Contact wells on a network of wires

(a) A network has the vertices A, B, C, D, wires of lengths AB = 2, BC = 1, BD = 1 and AC = 1, and one infinite lead at A, one infinite lead at B, one infinite lead at C and two infinite leads at D. A continuous ψ on it has the energy ∫ψ′² − Σgᵢψ(i)², with g = (1/2, 1, 3, −1) at the vertices. Enclose the lowest energy E₀.
(b) As in (a), with g = (2, 1, 3, −1).
(c) As in (a), with g = (3, 1, 3, −1).

Bounds are rounded outwards (lower ones down, upper ones up). Gaps and percentages come from the rounded numbers as printed.

(a) At fixed values v on the wells, the least ∫(ψ′² + κ²ψ²) is κv·Mv. A stretch of length L adds coth κL to M's diagonal at both ends and −1/sinh κL between them, and a half-line adds 1. So E₀ ≥ −κ² exactly when κM − diag g ≥ 0, and as no off-diagonal entry is positive it is enough that κ(Mv)ᵢ ≥ gᵢvᵢ for one positive v. Rational e^κ makes M rational.

κ = ln 4 gives (coth, 1/sinh) = (17/15, 8/15) for L = 1 and (257/255, 32/255) for L = 2. With v = (1, 1, 1, 1),
  (211/85) ln 4 ≥ 1/2, as (Mv)₁ = 267/85 − 32/255 − 8/15 = 211/85
  (262/85) ln 4 ≥ 1, as (Mv)₂ = −32/255 + 218/51 − 8/15 − 8/15 = 262/85
  (11/5) ln 4 ≥ 3, as (Mv)₃ = −8/15 − 8/15 + 49/15 = 11/5
  (13/5) ln 4 ≥ −1, as (Mv)₄ = −8/15 + 47/15 = 13/5
so E₀ ≥ −ln²4 > −1.922.

κ = ln(8/3) gives (coth, 1/sinh) = (73/55, 48/55) for L = 1 and (4177/4015, 1152/4015) for L = 2. With v = (5, 4, 14, 1),
  (13941/4015) ln(8/3) ≥ 5/2, as (Mv)₁ = 13521/803 − 4608/4015 − 672/55 = 13941/4015
  (3416/803) ln(8/3) ≥ 4, as (Mv)₂ = −1152/803 + 15080/803 − 672/55 − 48/55 = 3416/803
  (2382/55) ln(8/3) ≥ 42, as (Mv)₃ = −48/11 − 192/55 + 2814/55 = 2382/55
  −(9/55) ln(8/3) ≥ −1, as (Mv)₄ = −192/55 + 183/55 = −9/55
so E₀ ≥ −ln²(8/3) > −0.963.

κ = ln(5/2) gives (coth, 1/sinh) = (29/21, 20/21) for L = 1 and (641/609, 200/609) for L = 2. Then v = (1, 1, 3, 0) has Mv = (151/609, 992/609, 197/21, −20/21), and κv·Mv = (151/609 + 992/609 + 197/7) ln(5/2) < 1/2 + 1 + 27 = Σgv². So E₀ ≤ −ln²(5/2) < −0.839.

So −0.963 ≤ E₀ ≤ −0.839, a gap of 13% of |E₀|. Numerically (uncertified) E₀ ≈ −0.9225. On the same scale the lower bounds −1.922 and −0.963 miss it by 108% and 4.4%, and the upper by 9.1%.

(b) κ = ln 4 gives (coth, 1/sinh) = (17/15, 8/15) for L = 1 and (257/255, 32/255) for L = 2. With v = (1, 1, 1, 1),
  (211/85) ln 4 ≥ 2, as (Mv)₁ = 267/85 − 32/255 − 8/15 = 211/85
  (262/85) ln 4 ≥ 1, as (Mv)₂ = −32/255 + 218/51 − 8/15 − 8/15 = 262/85
  (11/5) ln 4 ≥ 3, as (Mv)₃ = −8/15 − 8/15 + 49/15 = 11/5
  (13/5) ln 4 ≥ −1, as (Mv)₄ = −8/15 + 47/15 = 13/5
so E₀ ≥ −ln²4 > −1.922.

κ = ln 3 gives (coth, 1/sinh) = (5/4, 3/4) for L = 1 and (41/40, 9/40) for L = 2. With v = (2, 1, 3, 1),
  (163/40) ln 3 ≥ 4, as (Mv)₁ = 131/20 − 9/40 − 9/4 = 163/40
  (43/40) ln 3 ≥ 1, as (Mv)₂ = −9/20 + 181/40 − 9/4 − 3/4 = 43/40
  (33/4) ln 3 ≥ 9, as (Mv)₃ = −3/2 − 3/4 + 21/2 = 33/4
  (5/2) ln 3 ≥ −1, as (Mv)₄ = −3/4 + 13/4 = 5/2
so E₀ ≥ −ln²3 > −1.207.

κ = ln(11/4) gives (coth, 1/sinh) = (137/105, 88/105) for L = 1 and (14897/14385, 3872/14385) for L = 2. Then v = (2, 1, 3, 0) has Mv = (56062/14385, 7636/4795, 291/35, −88/105), and κv·Mv = (112124/14385 + 7636/4795 + 873/35) ln(11/4) < 8 + 1 + 27 = Σgv². So E₀ ≤ −ln²(11/4) < −1.023.

So −1.207 ≤ E₀ ≤ −1.023, a gap of 17% of |E₀|. Numerically (uncertified) E₀ ≈ −1.1068. On the same scale the lower bounds −1.922 and −1.207 miss it by 74% and 9.1%, and the upper by 7.6%.

(c) κ = ln 4 gives (coth, 1/sinh) = (17/15, 8/15) for L = 1 and (257/255, 32/255) for L = 2. With v = (1, 1, 1, 1),
  (211/85) ln 4 ≥ 3, as (Mv)₁ = 267/85 − 32/255 − 8/15 = 211/85
  (262/85) ln 4 ≥ 1, as (Mv)₂ = −32/255 + 218/51 − 8/15 − 8/15 = 262/85
  (11/5) ln 4 ≥ 3, as (Mv)₃ = −8/15 − 8/15 + 49/15 = 11/5
  (13/5) ln 4 ≥ −1, as (Mv)₄ = −8/15 + 47/15 = 13/5
so E₀ ≥ −ln²4 > −1.922.

κ = ln(10/3) gives (coth, 1/sinh) = (109/91, 60/91) for L = 1 and (10081/9919, 1800/9919) for L = 2. With v = (3, 1, 3, 1),
  (74223/9919) ln(10/3) ≥ 9, as (Mv)₁ = 95643/9919 − 1800/9919 − 180/91 = 74223/9919
  (12202/9919) ln(10/3) ≥ 1, as (Mv)₂ = −5400/9919 + 43762/9919 − 180/91 − 60/91 = 12202/9919
  (687/91) ln(10/3) ≥ 9, as (Mv)₃ = −180/91 − 60/91 + 927/91 = 687/91
  (33/13) ln(10/3) ≥ −1, as (Mv)₄ = −60/91 + 291/91 = 33/13
so E₀ ≥ −ln²(10/3) > −1.450.

κ = ln 3 gives (coth, 1/sinh) = (5/4, 3/4) for L = 1 and (41/40, 9/40) for L = 2. Then v = (1, 0, 1, 0) has Mv = (101/40, −39/40, 11/4, 0), and κv·Mv = (101/40 + 11/4) ln 3 < 3 + 3 = Σgv². So E₀ ≤ −ln²3 < −1.206.

So −1.450 ≤ E₀ ≤ −1.206, a gap of 17% of |E₀|. Numerically (uncertified) E₀ ≈ −1.4005. On the same scale the lower bounds −1.922 and −1.450 miss it by 37% and 3.5%, and the upper by 14%.